Spin-3/2 Ising model on the square-octagon lattice, with J₁, J₂, J₃ and D

The infinite square-octagon lattice consists of the integer points (x, y) with exactly one coordinate divisible by 3, with metric R² = x² + y². Each site has a doubled spin S = ±1 or ±3, and H = Σ J SᵢSⱼ + Σ D Sᵢ², counting each pair once, with couplings labelled by symmetry class.

class | R² | example | pairs per site
1 | 1 | (1,0) to (2,0) | 1/2
2 | 2 | (1,0) to (0,1) | 1
3 | 4 | (−1,0) to (1,0) | 1/2

Bound the ground-state energy per site, E₀, for (J₁, J₂, J₃, D) = (4, 2, 1, 2), (4, 1, 3, 1) and (−8, −1, 3, 1).

With spatial averages Q = ⟨S²⟩ and C = ⟨SᵢSⱼ⟩, the energy per site is E = (1/2)J₁C₁ + J₂C₂ + (1/2)J₃C₃ + DQ. An inequality that holds in every state of a small cluster can be averaged over all the cluster's symmetry images. That makes it a linear constraint on these moments in any configuration, periodic or not. Below, a, b, c, … are the values on a cluster's sites, in order, and brackets give the classes of their pairs. Each step adds a constraint that the last optimum violates, and minimizes E again. The steps were picked from a wider search, with the final certificate known.

For (4, 2, 1, 2), E = 2Q + 2C₁ + 2C₂ + (1/2)C₃. Term by term, E ≥ −77/2 at the moments (Q, C₁, C₂, C₃) = (1, −9, −9, −9).
On the pair a (1,0), b (2,0) [in class 1], ⟨(a+b)²⟩ = 2Q + 2C₁, so L₁ = Q + C₁ ≥ 0. It was −8 at the last optimum; now linear programming gives E ≥ −45/2 at (1, −1, −9, −9).
On (1,0), (0,1) [in class 2], ⟨(a+b)²⟩ = 2Q + 2C₂, so L₂ = Q + C₂ ≥ 0. It was −8, but (9, −9, −9, −9) still reaches −45/2.
On the right triangle a (−1,0), b (1,0), c (0,1) [ac, bc in class 2; ab in 3], ⟨(a+b+2c)²⟩ = 6Q + 8C₂ + 2C₃, so L₃ = 3Q + 4C₂ + C₃ ≥ 0. It was −18; now E ≥ −27/2 at (9, −9, −9, 9).
The certificate is E + 27/2 = (1/2)L₁ + (1/2)L₃ + (3/2)(9 + C₁), in which no term is negative. From above, a search of periodic cells suggests S = −3 where 3x + y ≡ 0, 1, 5 mod 6; otherwise S = +3 (8-site cell). Per cell SᵢSⱼ sums to −36 over 4, −72 over 8 and 36 over 4 pairs, which matches the optimum, so E₀ = −27/2.
Relative to the ordering energy (a uniformly random configuration’s energy minus this one’s), 10 + 27/2 = 47/2, the gap went 106%, 38%, 38%, 0, and dropping one constraint reopens it to 17% (L₁) or 38% (L₃). For general couplings the multipliers are (4D − 3J₂)/4 on L₁, J₂/4 on L₃, (2J₁ + 3J₂ − 4D)/4 on (9 + C₁) and (J₂ − 2J₃)/4 on (9 − C₃). Varying J₂ alone, the proof holds for 2 ≤ J₂ ≤ 8/3.

For (4, 1, 3, 1), E = Q + 2C₁ + C₂ + (3/2)C₃. With L₁ to L₃, E ≥ −27 at (9, −9, −9/2, −9).
On the sites of L₃, ⟨(3a+3b+c)²⟩ = 19Q + 12C₂ + 18C₃ ≥ 1, as the sum is odd, so L₄ = −1 + 19Q + 12C₂ + 18C₃ ≥ 0. It was −46; now E ≥ −139/6 at (9, −9, −79/15, −89/15).
On the square a (0,−1), b (−1,0), c (1,0), d (0,1) [ab, ac, bd, cd in 2; ad, bc in 3], ⟨(a+b+c+d)²⟩ = 4Q + 8C₂ + 4C₃, so L₅ = Q + 2C₂ + C₃ ≥ 0. It was −112/15; now E ≥ −45/2 at (9, −9, 0, −9).
The certificate is E + 45/2 = (1/2)L₁ + (1/2)L₅ + (3/2)(9 + C₁) + (9 + C₃). Take S = −3 where x + y ≡ 2 mod 3; otherwise S = +3 (4-site cell). Per cell SᵢSⱼ sums to −18 over 2, 0 over 4 and −18 over 2 pairs, which matches the optimum, so E₀ = −45/2.
Relative to the ordering energy, 5 + 45/2 = 55/2, the gap went 16%, 2.4%, 0, and dropping one constraint reopens it to 1.1% (L₁) or 2.4% (L₅). As C₂ = −(1/2)L₁ + (1/2)L₅ + (1/2)(9 + C₁) − (1/2)(9 + C₃), any configuration within ε of E₀ has −ε ≤ C₂ ≤ ε.

For (−8, −1, 3, 1), E = Q − 4C₁ − C₂ + (3/2)C₃. With L₁ to L₅, E ≥ −2113/38 at (55/19, 9, 9, −9).
On the sites of L₁, ⟨(a−b)²⟩ = 2Q − 2C₁, so L₆ = Q − C₁ ≥ 0. It was −116/19; now E ≥ −99/2 at (9, 9, 9, −9).
On the sites of L₃, (3a+3b−c)² ≥ 1 gives L₇ = −1 + 19Q − 12C₂ + 18C₃ ≥ 0. It was −100; now E ≥ −247/6 at (9, 9, 9, −31/9).
On the sites of L₅, ⟨(b+c−a−d)²⟩ = 4Q − 8C₂ + 4C₃, so L₈ = Q − 2C₂ + C₃ ≥ 0. It was −112/9; now E ≥ −81/2 at (9, 9, 0, −9).
The certificate is E + 81/2 = (1/4)L₅ + (3/4)L₈ + 4(9 − C₁) + (1/2)(9 + C₃). Take S = −3 where x − y ≡ 1, 2 mod 6; otherwise S = +3 (8-site cell). Per cell SᵢSⱼ sums to 36 over 4, 0 over 8 and −36 over 4 pairs, which matches the optimum, so E₀ = −81/2.
Relative to the ordering energy, 5 + 81/2 = 91/2, the gap went 33%, 20%, 1.5%, 0, and dropping one constraint reopens it to 1.5% (L₈). Dropping just L₅ costs nothing. The simpler choice of S = −3 everywhere has moments (9, 9, 9, 9), so the certificate's nonzero terms are L₅ = 36 and 9 + C₃ = 18, and it lies (1/4)·36 + (1/2)·18 = 18 above the lower bound.

The searches whose results were kept took 0.1 s.